CH₃ torsion in methylcyclobutane: the A–E splitting

The CH₃ group of methylcyclobutane (SMILES CC1CCC1), in one puckered conformation, turns about its C–C bond. In cm⁻¹, on 2π-periodic functions,

H = −5.59 d²/dφ² + V, V = 1086(1 − cos 3φ)/2 + 8(1 − cos 6φ)/2.

V was fitted to MP2/def2-TZVP energies along a relaxed scan, and F = 5.59 comes from the reduced moment of inertia; the rounded numbers define H.

H mixes the waves exp(imφ) only within a class of m modulo 3. Let E_A and E_E be the lowest levels for m ≡ 0 and m ≡ 1, and bound δ = E_E − E_A. All claims are about this model, not about experiment.

Bounds, including derived ones, are rounded outwards (lower ones down, upper ones up). Widths, ratios and the difference of two Ritz values come from the printed numbers.

With c = cos 3φ, V = 551 − 543c − 8c² ≥ 0. The positive function exp(bc) has local energy Hψ/ψ = V + 50.31(bc − b²(1 − c²)). At b = 2.23 that is 300.8134 − 430.8087c + 242.1866c², least at c = 0.889, so by Barta's inequality both levels are at least 109.22.

In plane waves the diagonal is 5.59m² + 547, and m is coupled to m ± 3 by −271.5 and to m ± 6 by −2. For E_E keep the 5 waves m = −5, −2, 1, 4, 7, whose diagonal entries are 686.75, 569.36, 552.59, 636.44, 820.91. The lowest eigenvector of this block is about (0.273, 0.558, 0.633, 0.430, 0.170), and gives E_E ≤ 127.2.

Since V ≥ 0 and E_E ≤ 127.2, on the omitted waves H − E_E is at least the diagonal matrix 5.59m² − 127.2, which is 230.56 at m = −8, 431.8 at m = 10, 549.19 at m = −11 and 817.51 at m = 13, and larger beyond. Eliminating them (a Schur complement) therefore takes at most Σₘ H_am H_mb/(5.59m² − 127.2) from the block, as a matrix in a and b. The corners lose 271.5²/230.56 + 2²/549.19 = 319.72 at m = −5 and 271.5²/431.8 + 2²/817.51 = 170.71 at m = 7; the off-diagonal entries beside them lose 2.36 and 1.26, and the diagonal loses 0.0173 at m = −2 and 0.00926 at m = 4. With 72.0 subtracted from its diagonal, the lowered block has the positive pivots 295.0, 243.1, 173.3, 131.9, 0.91. So E_E ≥ 72.0.

Keeping more waves of least |m| in each class gives (fewer than 3 do not bound δ, and are left out):

waves | E_A | E_E | δ | width/final δ | time
3 | [−4444, 187] | ≤ 190.8 | no bound | – | 6 ms
5 | [93.4, 125.3] | [72.0, 127.2] | [−54, 34] | 4800000 | 20 ms
7 | [114.3, 116.0] | [113.8, 116.3] | [−2.2, 2.0] | 230000 | 30 ms
9 | [115.073, 115.124] | [115.057, 115.148] | [−0.07, 0.08] | 8200 | 50 ms
11 | [115.0891, 115.0902] | [115.0888, 115.0910] | [−0.0014, 0.0019] | 180 | 70 ms
13 | [115.089391, 115.089404] | [115.089405, 115.089436] | [0.1×10⁻⁵, 4.5×10⁻⁵] | 2.4 | 80 ms
15 | [115.089393412, 115.089393508] | [115.08941174, 115.08941201] | [1.823×10⁻⁵, 1.860×10⁻⁵] | 0.020 | 100 ms
17 | [115.08939342660, 115.08939342711] | [115.0894117890, 115.0894117906] | [1.83618×10⁻⁵, 1.83640×10⁻⁵] | 0.00012 | 100 ms
19 | [115.08939342666, 115.08939342667] | [115.08941178920, 115.08941178922] | [1.836253×10⁻⁵, 1.836256×10⁻⁵] | 1.6×10⁻⁶ | 200 ms

With 3 waves the omitted floor, 139.75 at |m| = 5, is not above the rounded upper bound 190.8, so E_E has no Schur bound. Barta's bound misses E_A by 5.9, or 320000 times δ, and the Schur bound overtakes it with 7 waves. The two levels' brackets separate with 13 waves. The difference of two Ritz values is no bound: with 11 waves it is 0.00080. For methylcyclobutane the splitting is 550.49 to 550.50 kHz, 3.28×10⁻⁶ of the free rotor's value 5.59 cm⁻¹.

Changing one thing at a time:

change | waves | E_A | δ | lower end/1.836253×10⁻⁵
CD₃ (F = 2.95) | 23 | [84.312, 84.313] | [1.403×10⁻⁸, 1.404×10⁻⁸] | 0.000764
CT₃ (F = 2.07) | 27 | [70.878, 70.879] | [8.871×10⁻¹¹, 8.872×10⁻¹¹] | 4.83×10⁻⁶
cos 6φ term dropped | 17 | [113.63, 113.64] | [1.94830×10⁻⁵, 1.94842×10⁻⁵] | 1.06
coefficient 1086 lowered to 920 | 17 | [105.88, 105.89] | [7.066×10⁻⁵, 7.067×10⁻⁵] | 3.85
coefficient 1086 raised to 1200 | 19 | [121.01, 121.02] | [7.677×10⁻⁶, 7.678×10⁻⁶] | 0.418

Without the term in cos 6φ H is Mathieu's operator with q = 1086/50.31 ≈ 21.5862. The deep-well formula 301.86·√(2/π)·q^(3/4)·exp(−4√q) gives 2.048×10⁻⁵, which is 1.05 times the certified 1.94830×10⁻⁵.

Gaps and ratios use the printed bounds unless stated. Intermediate decimals and uncertified values are each rounded from full precision. The final splitting is the row with 19 waves.